A band-filling lower bound for the infinite-U Hubbard model on the square bilayer at n = 2/3

Spin-½ electrons move on an infinite two-dimensional lattice with sites A and B in each cell, and the operators c are projected so that no site is doubly occupied. Each cell's bonds, with the far end's cell offset in brackets, are of two types:
  α: A–A(1,0), B–B(1,0), A–A(0,1), B–B(0,1), with t = 1
  β (between the layers): A–B, with t = 0.5
Each site has five bonds.

  H = −Σ_bonds t T_ij,

with T_ij = Σ_σ (c†_iσ c_jσ + h.c.) and n_i = n_i↑ + n_i↓. There are n = 2/3 electrons per site, or 4/3 per cell, and e is the ground-state energy per site. How well does Pauli's principle for the projected operators bound e?

Bounds are rounded outwards (lower ones down, upper ones up), and a tiny safety margin can shift even round values. Gaps and percentages come from the printed numbers.

All sites are equivalent, so a ground state averaged over lattice symmetries and spin rotations has ⟨n_iσ⟩ = 1/3. The projected operators obey {c_iσ, c†_jσ} = δ_ij (1 − n_i,−σ), so a level ε of the hopping matrix holds at most 2/3 of an electron of each spin. For any μ,
  e ≥ (2/3)μ + 2 avg f(ε), with f = min(0, τ) and τ = (2/3)(ε − μ),
where avg is the mean over the levels.

At wave vector k the levels solve ε² + (4 cos k₁ + 4 cos k₂)ε + 3.75 + 2 cos 2k₁ + 4 cos(k₁ + k₂) + 4 cos(k₁ − k₂) + 2 cos 2k₂ = 0. Let w sum the products of t over the walks of j steps from A to each site. By j:
    1: 1 on A(−1,0), A(0,−1), A(0,1), A(1,0); 0.5 on B. Σw² = 4.25.
    2: 4.25 on A; 2 on A(−1,−1), A(−1,1), A(1,−1), A(1,1); 1 on A(−2,0), B(−1,0), A(0,−2), B(0,−1), B(0,1), A(0,2), B(1,0), A(2,0). Σw² = 42.0625.
    3: 9.75 on 4 sites; 6.125 on B; 3 on 12 sites; 1.5 on 4 sites; 1 on 4 sites. Σw² ≈ 538.77.
    4: 42.0625 on A; 27 on 4 sites; 18.5 on 4 sites; 17.5 on 4 sites; 6 on 12 sites; 4 on 8 sites; 2 on 4 sites; 1 on 4 sites. Σw² ≈ 7859.3.
The moment M_j = avg ε^j is (−1)^j w at the start, and M_2j = Σw². So M_2 = 4.25, M_4 = 42.0625, M_6 ≈ 538.77 and M_8 ≈ 7859.3, and odd ones vanish. Numbers marked ≈ are rounded from exact fractions, which the later steps use.

A site's |t| add up to 4.5, so x = ε/4.5 lies in [−1, 1], and any polynomial p(x) ≤ f there gives a bound. It suffices that p ≤ 0 and p ≤ τ, which exact root isolation confirms. The mean of x^j is M_j/4.5^j, shown rounded where it is long.
  μ = 0: τ = (2/3)ε, p = −1.636x² + 1.5x − 0.344, and 0 + 2(−0.344 − 1.636 × 17/81) gives e ≥ −1.3748.
  μ = 0: τ = (2/3)ε, p = 1.088x⁴ − 2.331x² + 1.5x − 0.258, and 0 + 2(−0.258 − 2.331 × 17/81 + 1.088 × 0.10258) gives e ≥ −1.2713.
  μ = 0: τ = (2/3)ε, p = −2.466x⁶ + 4.226x⁴ − 3.276x² + 1.5x − 0.189, and 0 + 2(−0.189 − 3.276 × 17/81 + 4.226 × 0.10258 − 2.466 × 0.064882) gives e ≥ −1.2062.
For the last, with each entry rounded from its exact value:
ε | τ | f | p
−4.5 | −3.000 | −3.000 | −3.205
−3.375 | −2.250 | −2.250 | −2.259
−2.25 | −1.500 | −1.500 | −1.532
−1.125 | −0.750 | −0.750 | −0.753
0 | 0 | 0 | −0.189
1.125 | 0.750 | 0 | −0.003
2.25 | 1.500 | 0 | −0.032
3.375 | 2.250 | 0 | −0.009
4.5 | 3.000 | 0 | −0.205

Upper bounds come from trial states. Uncorrelated sites, filled at random, have energy 0. A Fermi sea with one fixed spin direction on each site (a net spin of 0.33 per site) gives e ≤ −0.7689. Separate strips holding 4/5 of the bonds, in matrix-product states of bond dimension 50, give e ≤ −0.6844. A gap is the distance from a lower bound to −0.7689, relative to the energy 0.7689 gained over the uncorrelated sites.

Higher degrees use longer walks:
highest degree allowed | μ | lower bound | gap | seconds
2 | 0 | −1.3748 | 79% | 0.1
4 | 0 | −1.2713 | 65% | <0.1
6 | 0 | −1.2062 | 57% | <0.1
8 | 0 | −1.1790 | 53% | 0.1
12 | 0 | −1.1535 | 50% | 0.2
16 | 0 | −1.1419 | 49% | 0.2
24 | 0 | −1.1325 | 47% | 0.3

Without the projection, the degree-24 bound on the free band is −1.5512, a gap of 102%. The table's last row closes 54% of that.

Anderson's bound instead spreads one cell of H − μN over equivalent terms of an operator h on the sites A01 A10 A11 B11 A12 A21, numbered from 1, and takes its lowest level over all particle numbers. Sites are named by position, so B10 is site B of cell (1,0). The best weights, at μ = 1.34, round to
  h = −4(T_13 + T_23 + T_35 + T_36)/4 − 0.5 T_34 − 0.84(n_1 + n_2 + n_5 + n_6)/4 − 1.78 n_3 − 0.06 n_4.
With 0, 1, 2, … electrons the lowest levels are about 0.00, −3.20, −3.877, −3.896, −3.902, −3.898, −2.68. The proved minimum gives e ≥ [−3.9023 + 1.34 × 4/3]/2 ≥ −1.0579. A separate certificate, not shown, has less rounded coefficients, and its own minimum over all particle numbers gives −1.0572.
Below, n varies, and new upper bounds are from mean-field states.
n | no projection | degree 24 | cluster | upper bound
1/8 | −0.4780 | −0.4736 | −0.5626 | −0.4203
1/4 | −0.8467 | −0.8197 | −0.9944 | −0.6719
1/2 | −1.3540 | −1.1634 | −1.2139 | −0.8419
2/3 | −1.5512 | −1.1325 | −1.0572 | −0.7689
3/4 | −1.6162 | −1.0285 | −0.9282 | −0.6719
7/8 | −1.6783 | −0.7118 | −0.5626 | −0.4203
The cluster beats the degree-24 bound at n = 2/3, 3/4 and 7/8.

Result: −1.0572 ≤ e ≤ −0.7689, a gap of 37%. The lower bound comes from the separate certificate for the cluster.